Ternary alloy on the kagome lattice: how to share the energy among clusters

The infinite kagome lattice consists of the integer points (x, y) with x and y not both even, with metric R² = x² + xy + y². Each site holds an atom X, Y or Z. An X or Y has the energy −μ, and a pair of them has V, labelled by its symmetry class and species. Z has no energy.

class | R² | example | pairs per site
1 | 1 | (1,0) to (0,1) | 2
3 | 4 | (0,1) to (2,1), a site at its midpoint | 2

Bound the ground-state energy per site, E₀, for (V₁_XX, V₁_YY, V₁_XY, V₃_XX, V₃_YY, V₃_XY, μ_X, μ_Y) = (5, 4, 5, 1, 3, −3, 2, 2), (10, 7, 2, −2, 1, 2, 3, 7) and (6, 2, 1, 2, 3, 3, 7, 6).

With θ and P the fractions of sites and of ordered pairs that hold those species, the energy per site is E = 2V₁_XX P₁_XX + 2V₁_YY P₁_YY + 4V₁_XY P₁_XY + 2V₃_XX P₃_XX + 2V₃_YY P₃_YY + 4V₃_XY P₃_XY − μ_X θ_X − μ_Y θ_Y. If a cluster's energy ε averages to E over its symmetry images, then E₀ ≥ min ε. Equal shares divide each coefficient by the number of such terms in the cluster. Optimized shares, from a linear program, move weight between terms that are congruent under the lattice's symmetries. Consistent marginals also allow differences of congruent products that are not in H, which average to zero too. Every bound is checked exactly on all states. The clusters need not be nested, and a site's letter also stands for its value.

sites | cluster | terms in θ_X, θ_Y, P₁_XX, P₁_YY, P₁_XY, P₃_XX, P₃_YY, P₃_XY | states up to symmetry
4 | a (1,0), b (0,1), c (2,1), d (1,2) | 4, 4, 2, 2, 4, 2, 2, 4 | 27
5 | a (1,0), b (0,1), c (1,1), d (2,1), e (1,2) | 5, 5, 6, 6, 12, 2, 2, 4 | 81
7 | a (1,0), b (3,0), c (0,1), d (1,1), e (2,1), f (3,1), g (1,2) | 7, 7, 9, 9, 18, 4, 4, 8 | 1134

The 4-site cluster can be checked by hand. The table below lists its states up to symmetry, with their sums of the terms in θ_X, θ_Y, P₁_XX, P₁_YY, P₁_XY, P₃_XX, P₃_YY, P₃_XY, and their energies.
For (5, 4, 5, 1, 3, −3, 2, 2), equal shares for (θ_X, θ_Y, P₁_XX, P₁_YY, P₁_XY, P₃_XX, P₃_YY, P₃_XY) are (−1/2, −1/2, 5, 4, 5, 1, 3, −3), which gives ε₁ ≥ −4.
For (10, 7, 2, −2, 1, 2, 3, 7), equal shares are (−3/4, −7/4, 10, 7, 2, −2, 1, 2), which gives ε₂ ≥ −7/2.
For (6, 2, 1, 2, 3, 3, 7, 6), equal shares are (−7/4, −3/2, 6, 2, 1, 2, 3, 3), which gives ε₃ ≥ −7/2.

abcd | sums of its terms | 2ε₁ | 4ε₂ | 4ε₃
ZZZZ | 0, 0, 0, 0, 0, 0, 0, 0 | 0 | 0 | 0
ZZZX | 1, 0, 0, 0, 0, 0, 0, 0 | −1 | −3 | −7
ZZZY | 0, 1, 0, 0, 0, 0, 0, 0 | −1 | −7 | −6
ZZXX | 2, 0, 1, 0, 0, 0, 0, 0 | 8 | 34 | 10
ZZXY | 1, 1, 0, 0, 1, 0, 0, 0 | 8 | −2 | −9
ZZYY | 0, 2, 0, 1, 0, 0, 0, 0 | 6 | 14 | −4
ZXZX | 2, 0, 0, 0, 0, 0, 0, 0 | −2 | −6 | −14
ZXZY | 1, 1, 0, 0, 0, 0, 0, 0 | −2 | −10 | −13
ZXXZ | 2, 0, 0, 0, 0, 1, 0, 0 | 0 | −14 | −6
ZXXX | 3, 0, 1, 0, 0, 1, 0, 0 | 9 | 23 | 11
ZXXY | 2, 1, 0, 0, 1, 1, 0, 0 | 9 | −13 | −8
ZXYZ | 1, 1, 0, 0, 0, 0, 0, 1 | −8 | −2 | −1
ZXYX | 2, 1, 0, 0, 1, 0, 0, 1 | 1 | 3 | −4
ZXYY | 1, 2, 0, 1, 0, 0, 0, 1 | −1 | 19 | 1
ZYZY | 0, 2, 0, 0, 0, 0, 0, 0 | −2 | −14 | −12
ZYXX | 2, 1, 1, 0, 0, 0, 0, 1 | 1 | 35 | 16
ZYXY | 1, 2, 0, 0, 1, 0, 0, 1 | 1 | −1 | −3
ZYYZ | 0, 2, 0, 0, 0, 0, 1, 0 | 4 | −10 | 0
ZYYX | 1, 2, 0, 0, 1, 0, 1, 0 | 13 | −5 | −3
ZYYY | 0, 3, 0, 1, 0, 0, 1, 0 | 11 | 11 | 2
XXXX | 4, 0, 2, 0, 0, 2, 0, 0 | 20 | 52 | 36
XXXY | 3, 1, 1, 0, 1, 1, 0, 1 | 12 | 32 | 21
XXYY | 2, 2, 1, 1, 0, 0, 0, 2 | 2 | 64 | 30
XYXY | 2, 2, 0, 0, 2, 0, 0, 2 | 4 | 12 | 6
XYYX | 2, 2, 0, 0, 2, 1, 1, 0 | 24 | −8 | 2
XYYY | 1, 3, 0, 1, 1, 0, 1, 1 | 14 | 24 | 11
YYYY | 0, 4, 0, 2, 0, 0, 2, 0 | 24 | 36 | 16

For (5, 4, 5, 1, 3, −3, 2, 2), take species Y where y ≡ 0 mod 4; species X for 2; otherwise species Z (6-site cell). Its moments (θ_X, θ_Y, P₁_XX, P₁_YY, P₁_XY, P₃_XX, P₃_YY, P₃_XY) are (1/6, 1/6, 0, 0, 0, 0, 0, 1/6), so E₀ ≤ −8/3. The table gives a lowest state of each cluster under equal shares, and its lower bounds. Gaps, in brackets, are relative to the ordering energy (a uniformly random configuration’s energy minus this one’s), 22/9 + 8/3 = 46/9. Consistent marginals gain nothing over optimized shares on these clusters. An entry “same” repeats the bound to its left.

sites | lowest state | equal | optimized
4 | ZXYZ | −4 (26%) | same
5 | XXZYY | −23/5 (38%) | −8/3
7 | XXZZZZY | −27/7 (23%) | −8/3

So E₀ = −8/3. On 5 sites equal shares pick XXZYY, which, averaged over the cluster's symmetries, gives ⟨cʸ⟩ = 0 but ⟨aʸ⟩ = 1/2 (aˣ is 1 if a holds X, and otherwise 0), although these are congruent.

For (10, 7, 2, −2, 1, 2, 3, 7), take species Y where 2x + y ≡ 1 mod 4; species X for 0, 2; otherwise species Z (6-site cell). Its moments are (1/3, 1/3, 0, 0, 1/6, 1/3, 1/6, 0), so E₀ ≤ −3. Gaps, in brackets, are relative to the ordering energy, 2 + 3 = 5. Consistent marginals gain nothing over optimized shares on these clusters.

sites | lowest state | equal | optimized
4 | ZXXZ | −7/2 (10%) | same
5 | ZXZXY | −59/15 (19%) | −3
7 | XXYZZYX | −277/63 (28%) | −3

So E₀ = −3. On 5 sites equal shares pick ZXZXY, which gives ⟨cˣ⟩ = 0 but ⟨aˣ⟩ = 1/2.

For (6, 2, 1, 2, 3, 3, 7, 6), take species Y at (0,1), (1,2), (3,3); species X at (1,1), (3,2), (0,3); otherwise species Z, with periods (4,0), (0,4) (12-site 2×2 cell). Its moments are (1/4, 1/4, 0, 0, 1/8, 0, 0, 0), so E₀ ≤ −11/4. Gaps, in brackets, are relative to the ordering energy, 1/3 + 11/4 = 37/12. Consistent marginals gain nothing over optimized shares on these clusters.

sites | lowest state | equal | optimized
4 | ZXZX | −7/2 (24%) | same
5 | ZXYZX | −10/3 (19%) | −11/4
7 | XXYZZYZ | −206/63 (17%) | −11/4

So E₀ = −11/4. On 5 sites equal shares pick ZXYZX, which gives ⟨aˣcʸ⟩ = 1/2 but ⟨aʸbˣ⟩ = 0.

The linear programs for the two largest clusters took 0.08 s on 5 sites and 0.5 s on 7 sites.